From DQG towards DQG+T1+T2, one inequality at a time: quartet MgS⁺, (5e, 7o)

The bond length is set to 2.82 Å. H is the Coulomb Hamiltonian of 5 electrons in the 7 natural orbitals of a ⁴A₂ CASSCF/cc-pVDZ solution, with 11 inner orbitals (7 a₁, 2 b₁, 2 b₂) kept full. This finite model is defined by its integrals in double precision, and its lower bounds say nothing about the continuum.

Orbitals (C2v labels; main atomic weights; outer means beyond the valence shells):
1 (a₁): σ on S; S 3p 67%, S 3s 30%
2 (a₁): Mg 3sσ
3 (b₁), 4 (b₂): S 3pπ
5 (a₁): outer S dσ
6 (b₁), 7 (b₂): outer S dπ

The determinant Φ with occupations |2111000⟩ and unpaired spins up lies at −596.8798 hartree. E is H's lowest quartet eigenvalue, in millihartree (mEh) from there, and −E will be called the correlation energy. Starting from the DQG lower bound, how much does each short violated inequality of type T1 or T2 buy?

Energy bounds are rounded outwards (lower ones down, upper ones up). The gaps and percentages that follow come from the printed numbers, and are rounded up where marked ≤.

⟨H⟩ is linear in the one- and two-electron density matrices (the moments), so its minimum under conditions that every state obeys is a lower bound, here certified in interval arithmetic. The minimizing moments are called the optimum. With annihilators a, occupations n = a†a and their total N, ⟨B†B⟩ ≥ 0 for any linear combination B of monomials aa (D), a†a† (Q) or a†a (G). For aaa (T1) or a†aa (T2), the three-electron terms cancel in ⟨B†B + BB†⟩ ≥ 0. With S_z = S = 3/2, the sum rules are ⟨X(N↑ − 4)⟩ = ⟨X(N↓ − 1)⟩ = ⟨XS₊⟩ = 0 for X = 1 or a†a.

Full CI (64 ⁴A₂ functions) gives a state Ψ with the leading weights |2111000⟩ 0.982, |0111200⟩ 0.0032, |0121010⟩ 0.0021, |0112001⟩ 0.0021, |1101110⟩ 0.0020, |1110101⟩ 0.0020 and occupations 1.971, 1.000, 0.999, 0.999, 0.013, 0.009, 0.009. Ψ proves E ≤ −29.7774 and is numerically exact, so a lower bound's gap to that is its own slack. DQG gives E ≥ −30.161, a gap of 1.3% of the correlation energy, and DQG+T1+T2 gives E ≥ −29.7775 (≤ 0.00034%, in 3.0 s). Each step below finds a few monomials that expose a violation in the last optimum, imposes the condition on all their combinations (a small block of its matrix), and minimizes again. Progress is given as a share of the way from DQG to DQG+T1+T2. Moments are uncertified, and those of the DQG optimum include the occupations 1.970, 1.000, 0.999, 0.999, 0.013, 0.009, 0.009.

Step 1. The optimum violates T1 on orbitals 1 [σ on S], 3 [S 3pπ], 5 [outer S dσ] and 6 [outer S dπ]. Take B₁ = a₆↑a₅↑a₃↓ and B₂ = a₆↑a₃↑a₁↓ (braces are anticommutators).
rounded mean of | Ψ | DQG
{B₁†, B₁} = n₃↓n₅↑n₆↑ + (1−n₃↓)(1−n₅↑)(1−n₆↑) = 1 − n₃↓ − n₅↑ − n₆↑ + n₃↓n₅↑ + n₃↓n₆↑ + n₅↑n₆↑ | 0.98684 | 0.98644
{B₂†, B₂} = n₁↓n₃↑n₆↑ + (1−n₁↓)(1−n₃↑)(1−n₆↑) | 0.00051 | 0.00041
{B₁†, B₂} = [n₆↑ + (1−n₆↑)]a†₃↓a†₅↑a₃↑a₁↓ = a†₃↓a†₅↑a₃↑a₁↓ | −0.02182 | −0.02535
In the last column the cross term's size exceeds the Cauchy–Schwarz limit √(0.98644×0.00041) = 0.02011. For B = B₁ + 29B₂, ⟨B†B + BB†⟩ = 0.98644 + 841×0.00041 − 58×0.02535 = −0.13905, against 0.15019 in Ψ. Then E ≥ −30.130, up by 0.031, and 8.1% of the way.

Step 2. The optimum violates T1 on orbitals 1 [σ on S], 4 [S 3pπ], 5 [outer S dσ] and 7 [outer S dπ]. Take B₁ = a₇↑a₅↑a₄↓ and B₂ = a₇↑a₄↑a₁↓.
rounded mean of | Ψ | after step 1
{B₁†, B₁} = n₄↓n₅↑n₇↑ + (1−n₄↓)(1−n₅↑)(1−n₇↑) = 1 − n₄↓ − n₅↑ − n₇↑ + n₄↓n₅↑ + n₄↓n₇↑ + n₅↑n₇↑ | 0.9868 | 0.9867
{B₂†, B₂} = n₁↓n₄↑n₇↑ + (1−n₁↓)(1−n₄↑)(1−n₇↑) | 0.0005 | 0.0002
{B₁†, B₂} = [n₇↑ + (1−n₇↑)]a†₄↓a†₅↑a₄↑a₁↓ = a†₄↓a†₅↑a₄↑a₁↓ | −0.0218 | −0.0245
In the last column the cross term's size exceeds the Cauchy–Schwarz limit √(0.9867×0.0002) = 0.0140. For B = B₁ + 28B₂, ⟨B†B + BB†⟩ = 0.9867 + 784×0.0002 − 56×0.0245 = −0.2285, against 0.1580 in Ψ. Then E ≥ −30.075, up by 0.055, and 22% of the way.

Step 3. The optimum violates T2 on orbitals 1 [σ on S], 3 [S 3pπ], 5 [outer S dσ] and 6 [outer S dπ]. Take B₁ = a†₁↓a₆↑a₅↑, B₂ = a†₃↓a₆↑a₃↑ and B₃ = a†₆↓a₆↑a₃↑.
rounded mean of | Ψ | after step 2
{B₁†, B₁} = (1−n₁↓)n₅↑n₆↑ + n₁↓(1−n₅↑)(1−n₆↑) = n₁↓ − n₁↓n₅↑ − n₁↓n₆↑ + n₅↑n₆↑ | 0.98153 | 0.98129
{B₂†, B₂} = n₃↑(1−n₃↓)n₆↑ + (1−n₃↑)n₃↓(1−n₆↑) | 0.00225 | 0.00221
{B₃†, B₃} = n₃↑n₆↑(1−n₆↓) + (1−n₃↑)(1−n₆↑)n₆↓ | 0.00226 | 0.00208
{B₁†, B₂} = −[n₆↑ + (1−n₆↑)]a†₃↓a†₅↑a₃↑a₁↓ = −a†₃↓a†₅↑a₃↑a₁↓ | 0.02182 | 0.02376
{B₁†, B₃} = [n₆↑ + (1−n₆↑)]a†₅↑a†₆↓a₃↑a₁↓ = a†₅↑a†₆↓a₃↑a₁↓ | −0.00446 | −0.00524
{B₂†, B₃} = −[n₃↑n₆↑ − (1−n₃↑)(1−n₆↑)]a†₆↓a₃↓ = (1 − n₃↑ − n₆↑)a†₆↓a₃↓ | 0.00189 | 0.00185
For B = B₁ − 26B₂ + 23B₃, the last column gives ⟨B†B + BB†⟩ = 0.98129 + 676×0.00221 + 529×0.00208 − 52×0.02376 − 46×0.00524 − 1196×0.00185 = −0.11359, against 0.09783 in Ψ. Then E ≥ −30.057, up by 0.018, and 27% of the way.

Step 4. The optimum violates T2 on orbitals 1 [σ on S], 4 [S 3pπ], 5 [outer S dσ] and 7 [outer S dπ]. Take B₁ = a†₁↓a₇↑a₅↑, B₂ = a†₄↓a₇↑a₄↑ and B₃ = a†₇↓a₇↑a₄↑.
rounded mean of | Ψ | after step 3
{B₁†, B₁} = (1−n₁↓)n₅↑n₇↑ + n₁↓(1−n₅↑)(1−n₇↑) = n₁↓ − n₁↓n₅↑ − n₁↓n₇↑ + n₅↑n₇↑ | 0.98153 | 0.98136
{B₂†, B₂} = n₄↑(1−n₄↓)n₇↑ + (1−n₄↑)n₄↓(1−n₇↑) | 0.00225 | 0.00220
{B₃†, B₃} = n₄↑n₇↑(1−n₇↓) + (1−n₄↑)(1−n₇↑)n₇↓ | 0.00226 | 0.00209
{B₁†, B₂} = −[n₇↑ + (1−n₇↑)]a†₄↓a†₅↑a₄↑a₁↓ = −a†₄↓a†₅↑a₄↑a₁↓ | 0.02182 | 0.02347
{B₁†, B₃} = [n₇↑ + (1−n₇↑)]a†₅↑a†₇↓a₄↑a₁↓ = a†₅↑a†₇↓a₄↑a₁↓ | −0.00446 | −0.00533
{B₂†, B₃} = −[n₄↑n₇↑ − (1−n₄↑)(1−n₇↑)]a†₇↓a₄↓ = (1 − n₄↑ − n₇↑)a†₇↓a₄↓ | 0.00189 | 0.00186
For B = B₁ − 26B₂ + 23B₃, the last column gives ⟨B†B + BB†⟩ = 0.98136 + 676×0.00220 + 529×0.00209 − 52×0.02347 − 46×0.00533 − 1196×0.00186 = −0.11601, against 0.09783 in Ψ. Then E ≥ −30.041, up by 0.016, and 31% of the way.

Step 5. The optimum violates T1 on orbitals 3, 4 [S 3pπ], 5 [outer S dσ] and 6, 7 [outer S dπ]. Take B₁ = a₆↑a₅↑a₄↑ and B₂ = a₇↑a₅↑a₃↑.
rounded mean of | Ψ | after step 4
{B₁†, B₁} = n₄↑n₅↑n₆↑ + (1−n₄↑)(1−n₅↑)(1−n₆↑) = 1 − n₄↑ − n₅↑ − n₆↑ + n₄↑n₅↑ + n₄↑n₆↑ + n₅↑n₆↑ | 0.00226 | 0.00226
{B₂†, B₂} = n₃↑n₅↑n₇↑ + (1−n₃↑)(1−n₅↑)(1−n₇↑) | 0.00226 | 0.00226
{B₁†, B₂} = [n₅↑ + (1−n₅↑)]a†₄↑a†₆↑a₇↑a₃↑ = a†₄↑a†₆↑a₇↑a₃↑ | −0.00226 | −0.00235
In the last column the cross term's size exceeds the Cauchy–Schwarz limit √(0.00226×0.00226) = 0.00226. For B = B₁ + B₂, ⟨B†B + BB†⟩ = 0.00226 + 0.00226 − 2×0.00235 = −0.00018, against 0.00000 in Ψ. Then E ≥ −30.037, up by 0.004, and 32% of the way.

Step 6. The optimum violates T2 on orbitals 1 [σ on S], 2 [Mg 3sσ], 3, 4 [S 3pπ] and 5 [outer S dσ]. Take B₁ = a†₄↓a₄↑a₁↑, B₂ = a†₃↓a₃↑a₁↑, B₃ = a†₁↓a₅↑a₂↑ and B₄ = a†₁↓a₅↑a₁↑, with {B₁†, B₃} = {B₂†, B₃} = 0.
rounded mean of | Ψ | after step 5
{B₁†, B₁} = n₁↑n₄↑(1−n₄↓) + (1−n₁↑)(1−n₄↑)n₄↓ = n₄↓ + n₁↑n₄↑ − n₁↑n₄↓ − n₄↑n₄↓ | 0.98385 | 0.98408
{B₂†, B₂} = n₁↑n₃↑(1−n₃↓) + (1−n₁↑)(1−n₃↑)n₃↓ | 0.98385 | 0.98408
{B₃†, B₃} = (1−n₁↓)n₂↑n₅↑ + n₁↓(1−n₂↑)(1−n₅↑) | 0.00457 | 0.00494
{B₄†, B₄} = n₁↑(1−n₁↓)n₅↑ + (1−n₁↑)n₁↓(1−n₅↑) | 0.00123 | 0.00110
{B₁†, B₂} = [n₁↑ + (1−n₁↑)]a†₃↓a†₄↑a₄↓a₃↑ = a†₃↓a†₄↑a₄↓a₃↑ | 0.00049 | 0.00051
{B₁†, B₄} = −[n₁↑ + (1−n₁↑)]a†₁↓a†₄↑a₅↑a₄↓ = −a†₁↓a†₄↑a₅↑a₄↓ | 0.02182 | 0.02377
{B₂†, B₄} = −[n₁↑ + (1−n₁↑)]a†₁↓a†₃↑a₅↑a₃↓ = −a†₁↓a†₃↑a₅↑a₃↓ | 0.02182 | 0.02377
{B₃†, B₄} = [(1−n₁↓)n₅↑ − n₁↓(1−n₅↑)]a†₂↑a₁↑ = −(n₁↓ − n₅↑)a†₂↑a₁↑ | 0.00082 | 0.00094
For B = B₁ + B₂ + 6B₃ − 33B₄, the last column gives ⟨B†B + BB†⟩ = 0.98408 + 0.98408 + 36×0.00494 + 1089×0.00110 + 2×0.00051 − 66×0.02377 − 66×0.02377 − 396×0.00094 = −0.16496, against 0.26771 in Ψ. Then E ≥ −30.019, up by 0.018, and 37% of the way.

Step 7. The optimum violates T1 on orbitals 1 [σ on S], 2 [Mg 3sσ], 3 [S 3pπ] and 6 [outer S dπ]. Take B₁ = a₃↑a₂↑a₁↓, B₂ = a₃↑a₁↓a₁↑ and B₃ = a₆↑a₃↓a₃↑.
rounded mean of | Ψ | after step 6
{B₁†, B₁} = n₁↓n₂↑n₃↑ + (1−n₁↓)(1−n₂↑)(1−n₃↑) = 1 − n₁↓ − n₂↑ − n₃↑ + n₁↓n₂↑ + n₁↓n₃↑ + n₂↑n₃↑ | 0.98296 | 0.98224
{B₂†, B₂} = n₁↑n₁↓n₃↑ + (1−n₁↑)(1−n₁↓)(1−n₃↑) | 0.98160 | 0.98142
{B₃†, B₃} = n₃↑n₃↓n₆↑ + (1−n₃↑)(1−n₃↓)(1−n₆↑) | 0.00226 | 0.00214
{B₁†, B₂} = −[n₁↓n₃↑ − (1−n₁↓)(1−n₃↑)]a†₂↑a₁↑ = (1 − n₁↓ − n₃↑)a†₂↑a₁↑ | −0.00031 | −0.00028
{B₁†, B₃} = [n₃↑ + (1−n₃↑)]a†₁↓a†₂↑a₆↑a₃↓ = a†₁↓a†₂↑a₆↑a₃↓ | −0.00943 | −0.00960
{B₂†, B₃} = [n₃↑ + (1−n₃↑)]a†₁↑a†₁↓a₆↑a₃↓ = a†₁↑a†₁↓a₆↑a₃↓ | −0.04587 | −0.04610
For B = B₁ + 3B₂ + 62B₃, the last column gives ⟨B†B + BB†⟩ = 0.98224 + 9×0.98142 + 3844×0.00214 − 6×0.00028 − 124×0.00960 − 372×0.04610 = −0.30010, against 0.26998 in Ψ. Then E ≥ −30.012, up by 0.007, and 39% of the way.

Step 8. The optimum violates T1 on orbitals 1 [σ on S], 4 [S 3pπ] and 7 [outer S dπ]. Take B₁ = a₄↑a₁↓a₁↑ and B₂ = a₇↑a₄↓a₄↑.
rounded mean of | Ψ | after step 7
{B₁†, B₁} = n₁↑n₁↓n₄↑ + (1−n₁↑)(1−n₁↓)(1−n₄↑) = 1 − n₁↑ − n₁↓ − n₄↑ + n₁↑n₁↓ + n₁↑n₄↑ + n₁↓n₄↑ | 0.98160 | 0.98144
{B₂†, B₂} = n₄↑n₄↓n₇↑ + (1−n₄↑)(1−n₄↓)(1−n₇↑) | 0.00226 | 0.00211
{B₁†, B₂} = [n₄↑ + (1−n₄↑)]a†₁↑a†₁↓a₇↑a₄↓ = a†₁↑a†₁↓a₇↑a₄↓ | −0.04587 | −0.04612
In the last column the cross term's size exceeds the Cauchy–Schwarz limit √(0.98144×0.00211) = 0.04551. For B = B₁ + 20B₂, ⟨B†B + BB†⟩ = 0.98144 + 400×0.00211 − 40×0.04612 = −0.01936, against 0.05080 in Ψ. Then E ≥ −30.011, up by 0.001, and 39% of the way.

Some later steps, taken in the same way:
step | type | the block's lowest eigenvalue | E ≥ | of the way | gap over −E
10 | T2 | −0.00011 | −29.992 | 44% | 0.72%
15 | T1 | −0.000049 | −29.964 | 51% | 0.63%
20 | T1 | −0.000005 | −29.954 | 54% | 0.59%

At step 10, withdrawing the block of step 1, 2, 3, 4, 5, 6, 7 or 8 would cost under 0.001, under 0.001, 0.035, 0.026, 0.006, 0.036, 0.005 or under 0.001 mEh. After step 20 the search finds nothing more to add. After step 20, the whole matrices still have an eigenvalue of −0.00018 in T1 and −0.00033 in T2.